When does a Dirac level dive? Critical couplings of the softened Coulomb field 10 ln(1 + 1/(10r))

In the continuum in three dimensions (ħ = c = 1, unit mass), the radial Dirac equations are G′ + κG/r = (1 + E − V)F and F′ − κF/r = (1 − E + V)G. Here V = −ζf, with f = 10 ln(1 + 1/(10r)). For κ = −1, 1 and −2, bound the ζ at which the lowest level reaches the lower continuum, E = −1. Errors are relative to that ζ.

Bounds are rounded outwards (lower ones down, upper ones up). Errors come from the printed numbers.

At E = −1, eliminating F leaves the form ∫[(G′ + κG/r)²/(ζf) + (2 − ζf)G²] dr, which is positive until the level dives. Completing the square with any y(r) gives ζ ≥ inf L, where L = (2 + y′ − 2κy/r)/((1 + y²)f). Setting the form to zero for a trial G, with averages in G², gives ζ ≤ (1 + √(1 + PK))/P, with P = ⟨f⟩ and K = ⟨(G′/G + κ/r)²/f⟩. From a simple start, and with coefficients from convex optimization, each step adds the term that does best and can be rounded and proved in interval arithmetic, with near ties going to the shorter formula. A few of the others, picked by rank, are compared with it, using unrounded and uncertified optima. The tables give L at a few radii, the lower bound's error, and the time to round and prove it. Errors are measured from the middle of a validated node count's interval.

Take κ = −1.
1. With y = 0.8, L = (2 + 1.6/r)/(1.64f) ≥ 1.5, tightest at r ≈ 0.19.
2. Adding ln(1 + 10r) removes 94% of the error. That gain would be 94% as large with r/(0.5 + r) and 69% with 1/(0.1 + r). With y = 0.24 + 0.513 ln(1 + 10r), y′ + 2y/r = 0.48/r + 1.026(ln(1 + 10r)/r + 5/(1 + 10r)) and L ≥ 1.752, tightest at r ≈ 0.082 and 0.44.
3. Adding r/(0.01 + r²) removes 61% of the error. That gain would be 78% as large with r e^(−10r) and 17% with √r. With y = 0.16 + 0.5454 ln(1 + 10r) + 0.009r/(0.01 + r²), y′ + 2y/r = 0.32/r + 1.0908(ln(1 + 10r)/r + 5/(1 + 10r)) + 0.9(3 + 100r²)/(1 + 100r²)² and L ≥ 1.7615, tightest at r ≈ 0.16 and 0.42.
4. Adding r e^(−2r) removes 32% of the error. That gain would be 102% as large with r/√(0.0004 + r²) (a longer formula, which leaves nearly the same error) and 28% with r/√(0.04 + r²). With y = 0.16 + 0.58 ln(1 + 10r) + 0.0085r/(0.01 + r²) − 0.255r e^(−2r), y′ + 2y/r = 0.32/r + 1.16(ln(1 + 10r)/r + 5/(1 + 10r)) + 0.85(3 + 100r²)/(1 + 100r²)² + 0.255(2r − 3)e^(−2r) and L ≥ 1.7634, tightest at r ≈ 0.15 and 0.68.
A node count gives 1.76747 < ζ < 1.76748.
step | L(0.02) | L(0.088) | L(0.22) | L(0.51) | L(1) | error | time
1 | 2.79 | 1.62 | 1.51 | 1.75 | 2.30 | 15% | 9 ms
2 | 1.990 | 1.754 | 1.760 | 1.753 | 1.794 | 0.88% | 50 ms
3 | 1.8154 | 1.7656 | 1.7622 | 1.7623 | 1.7946 | 0.34% | 0.1 s
4 | 1.8177 | 1.7665 | 1.7650 | 1.7645 | 1.7682 | 0.23% | 0.2 s
G = r e^(−5r) has P ≈ 3.75389 and K = ⟨5²/f⟩ ≈ 8.67224, so ζ ≤ 1.810 (2.4%). G = r² e^(−11r^(1/3)) has P ≈ 3.58649 and K = ⟨(1/r − 11/(3r^(2/3)))²/f⟩ ≈ 7.70347, so ζ ≤ 1.7707 (0.18%).

Take κ = 1.
1. With y = −0.8, L = (2 + 1.6/r)/(1.64f) ≥ 1.5, tightest at r ≈ 0.19.
2. Adding 1/√r removes 85% of the error. That gain would be 99% as large with r/(0.1 + r). With y = 0.45 − 0.54/√r, y′ − 2y/r = −0.9/r + 1.35/r^(3/2) and L ≥ 1.947, tightest at r ≈ 0.031 and 0.32.
3. Adding √r removes 80% of the error. That gain would be 91% as large with r e^(−5r). With y = −0.15 − 0.406/√r + 0.81√r, y′ − 2y/r = 0.3/r + 1.015/r^(3/2) − 1.215/√r and L ≥ 2.009, tightest at r ≈ 0.097.
A node count gives 2.024204 < ζ < 2.024205.
step | L(0.02) | L(0.07) | L(0.17) | L(0.41) | L(1) | error | time
1 | 2.79 | 1.71 | 1.50 | 1.65 | 2.30 | 26% | 10 ms
2 | 1.963 | 1.980 | 1.985 | 1.963 | 2.550 | 3.8% | 70 ms
3 | 2.170 | 2.014 | 2.015 | 2.012 | 2.070 | 0.75% | 90 ms
G = r² e^(−7.2r) has P ≈ 2.97954 and K = ⟨(3/r − 7.2)²/f⟩ ≈ 9.50614, so ζ ≤ 2.16 (6.7%). G = r^(5/2) e^(−12r^(1/3)) has P ≈ 2.722458 and K = ⟨(3.5/r − 4/r^(2/3))²/f⟩ ≈ 7.114687, so ζ ≤ 2.02511 (0.045%).

Take κ = −2.
1. With y = 0.9, L = (2 + 3.6/r)/(1.81f) ≥ 2.68, tightest at r ≈ 0.28.
2. Adding ln(1 + 20r) removes 94% of the error. That gain would be 99% as large with r/(0.5 + r). With y = 0.13 + 0.372 ln(1 + 20r), y′ + 4y/r = 0.52/r + 1.488(ln(1 + 20r)/r + 5/(1 + 20r)) and L ≥ 2.903, tightest at r ≈ 0.061 and 0.34.
3. Adding r/(0.2 + r) removes 84% of the error. That gain would be 97% as large with √r. With y = 0.12 + 0.56 ln(1 + 20r) − 0.576r/(0.2 + r), y′ + 4y/r = 0.48/r + 2.24(ln(1 + 20r)/r + 5/(1 + 20r)) − 14.4(1 + 4r)/(1 + 5r)² and L ≥ 2.9158, tightest at r ≈ 0.13 and 0.58.
A node count gives 2.91827 < ζ < 2.91828.
step | L(0.06) | L(0.15) | L(0.3) | L(0.59) | L(1) | error | time
1 | 3.49 | 2.81 | 2.69 | 2.86 | 3.25 | 8.2% | 9 ms
2 | 2.905 | 2.912 | 2.904 | 2.921 | 2.995 | 0.52% | 50 ms
3 | 2.9251 | 2.9160 | 2.9176 | 2.9159 | 2.9259 | 0.085% | 0.1 s
G = r² e^(−6.9r) has P ≈ 2.87409 and K = ⟨6.9²/f⟩ ≈ 19.5167, so ζ ≤ 2.977 (2.0%). G = r³ e^(−14r^(1/3)) has P ≈ 2.63210 and K = ⟨(1/r − 14/(3r^(2/3)))²/f⟩ ≈ 16.5993, so ζ ≤ 2.9198 (0.052%).

The local and trial bounds alone prove that κ = −1 dives before κ = 1, and prove that κ = 1 dives before κ = −2.